The 3pπ level of KF²⁷⁺ at R = 1.2 bohr

An electron in ℝ³ has H = −½Δ − 19/r_A − 9/r_B in atomic units, with A and B fixed 1.2 apart. In ξ = (r_A+r_B)/1.2 and η = (r_B−r_A)/1.2, 3pπ has axial angular momentum m = 1, one node in ξ and no node in η. We enclose the 3pπ eigenvalue E.

Bounds are rounded outwards (lower ones down, upper ones up). Gaps and percentages come from the printed numbers, unless stated otherwise.

At R = 0 the level is the 3p state of charge 28, at −392/9. At large R, 3pπ becomes A's n = 3 parabolic state with n₁ = 1, n₂ = 0, at −361/18. The multipole series −361/18 − 9/R + 81/(38R²) + 81/(361R³) estimates −25.95, without proof.

With E = −(25/18)p², 2r_Ar_B(H−E) splits into
X = −∂(ξ²−1)∂ + 1/(ξ²−1) + p²(ξ²−1) − 33.6ξ on ξ > 1 and Y = −∂(1−η²)∂ + 1/(1−η²) + p²(1−η²) − 12η on |η| < 1.
Let α be X's second eigenvalue, and β Y's lowest. Both grow with p, and they cancel at the p of 3pπ. So any p and λ with α ≥ λ ≥ −β prove E ≥ −(25/18)p², and the reverse inequalities prove the reverse.

For a lower bound take p = 4.37 and λ = −6, and put ν = 33.6/2p = 1680/437 and x = 8.74(ξ−1). Expand in Laguerre functions, f = √x e^(−x/2) Σ cₖLₖ⁽¹⁾(x), whose squared norms go as the binomials C(k+1,1). X is the diagonal 17.48(k+1) − ν(ν−1) − 33.6, plus D†D with D = x d/dx + x/2 − 1243/437, minus 4.37/(x+17.48). D†D is a sum of squares that link neighbouring k. The last term is −1/4 plus more squares, since f²x/(x+17.48) is the minimum of (f−d)² + xd²/17.48 over a second series d with coefficients dₖ. Dropping the squares that reach k ≥ 3 can only lower X + 6. It leaves a diagonal tail ≥ 31.1 and this form, exact in the proof and rounded here:
−21.30c₀² − 7.650c₁² + 40.97c₂² + (2.344c₀ + 2c₁)² + 2(1.344c₁ + 3c₂)² + 0.25(c₀ − d₀)² + 0.5(c₁ − d₁)² + 0.75(c₂ − d₂)² + 0.02860(d₀ − d₁)² + 0.08581(d₁ − d₂)².
Gaussian elimination, here and below on the exact form, gives the pivots 0.279 (d₀), −15.8 (c₀), 0.612 (d₁), 1.44 (c₁), 0.820 (d₂), 14.3 (c₂). Each negative one counts an eigenvalue under λ, and with one negative pivot, α ≥ −6.

On series Σ (2l+1)uₗPₗ⁽¹⁾(η) of associated Legendre functions, Y − 6 has the form Σ C(l+1,2)[(2l+1)(l²+l−18)uₗ² + 12(l+2)(uₗ−uₗ₊₁)² + 19.0969(l+2)(l+3)(uₗ−uₗ₊₂)²/(2l+3)]. Dropping the squares that reach l ≥ 7 leaves a tail ≥ 38 and this symmetric 6×6 band matrix:
l | diagonal | to l+1 | to l+2 | pivot
1 | 33.83 | −36 | −45.83 | 33.8
2 | 163.7 | −144 | −163.7 | 125
3 | 679.8 | −360 | −381.9 | 321
4 | 2153 | −720 | −729.2 | 775
5 | 4342 | −1260 | – | 1185
6 | 8541 | – | – | 2054
With no negative pivot, β ≥ 6 and E ≥ −(25/18)(4.37)² ≥ −26.53.

For an upper bound keep every square, but set the coefficients with k ≥ 3 or l ≥ 7 to zero, which can only raise α and β. At p = 4.33, λ = −6.2 and ν = 1680/433, X + 6.2 gives
−21.50c₀² − 8.368c₁² + 39.41c₂² + (2.380c₀ + 2c₁)² + 2(1.380c₁ + 3c₂)² + 3(0.3799c₂)² + 0.25(c₀ − d₀)² + 0.5(c₁ − d₁)² + 0.75(c₂ − d₂)² + 0.02887(d₀ − d₁)² + 0.08661(d₁ − d₂)² + 0.1732d₂²,
with pivots 0.279 (d₀), −15.8 (c₀), 0.613 (d₁), 0.952 (c₁), 0.992 (d₂), −13.4 (c₂), so α < −6.2. Y − 6.2 gives Σ C(l+1,2)[(2l+1)(l²+l−18.2)uₗ² + 12(l+2)(uₗ−uₗ₊₁)² + 18.7489(l+2)(l+3)(uₗ−uₗ₊₂)²/(2l+3)], which is about −6139 at (u₁, u₂, u₃, u₄, u₅, u₆) = (100, 58, 27, 10, 3, 1). So β < 6.2 and E < −26.04.

Keeping N Laguerre and L Legendre terms, and tuning p, gives these bounds on E. The spreads are the distances between the two bounds on α, and on β, at the true p.
N | L | α spread | β spread | lower | upper | gap/(−E) | time
0 | 0 | – | – | −51.5 | none | – | 6 ms
3 | 2 | 0.004 | 18 | −42.8 | −22.6 | 77% | 7 ms
3 | 4 | 0.004 | 5 | −30.9 | −25.7 | 20% | 8 ms
3 | 6 | 0.004 | 0.2 | −26.35 | −26.17 | 0.69% | 7 ms
3 | 8 | 0.004 | 0.002 | −26.1859 | −26.1811 | 0.018% | 8 ms
4 | 10 | 1×10⁻⁵ | 8×10⁻⁶ | −26.182027 | −26.182012 | 5.7×10⁻⁵% | 8 ms
5 | 12 | 1×10⁻⁷ | 1×10⁻⁸ | −26.182014906 | −26.182014806 | 3.8×10⁻⁷% | 8 ms
The first row, with no squares, solves 8p + 16.8/p − 282.24/p² = 43.85. With long cuts but one whole group of squares omitted, the bound is −36.8 without p²(1−η²) (41% too low), −29.2 without D†D (12% too low), −29.0 without 12(1−η) (11% too low) and −26.218 without the differences of the dₖ (0.14% too low). The estimate −25.95 was 0.89% too high.

Uncertified, the eigenfunctions of X and Y for 3pπ have ⟨ξ⟩ = 1.484, ⟨ξ²⟩ = 2.345, ⟨η⟩ = 0.767 and ⟨η²⟩ = 0.615. So ⟨1/r_A⟩ = (5/3)(1.484 + 0.767)/(2.345 − 0.615) = 2.17, ⟨1/r_B⟩ = (5/3)(1.484 − 0.767)/(2.345 − 0.615) = 0.691. Their unrounded values give ⟨−½Δ⟩ = 21.2 and, by the virial theorem, dE/dR = 4.1.

Changing the number of η nodes from 0, cuts that reach a gap of 0.01% before rounding give:
level | ξ, η nodes | p | N | L | E
3pπ | 1, 0 | 4.3 | 4 | 8 | [−26.184, −26.181]
4dπ | 1, 1 | 3.6 | 4 | 9 | [−18.193, −18.192]
5fπ | 1, 2 | 3.3 | 4 | 9 | [−15.363, −15.361]
6gπ | 1, 3 | 3.0 | 5 | 9 | [−12.126, −12.125]
7hπ | 1, 4 | 2.5 | 6 | 10 | [−8.8658, −8.8657]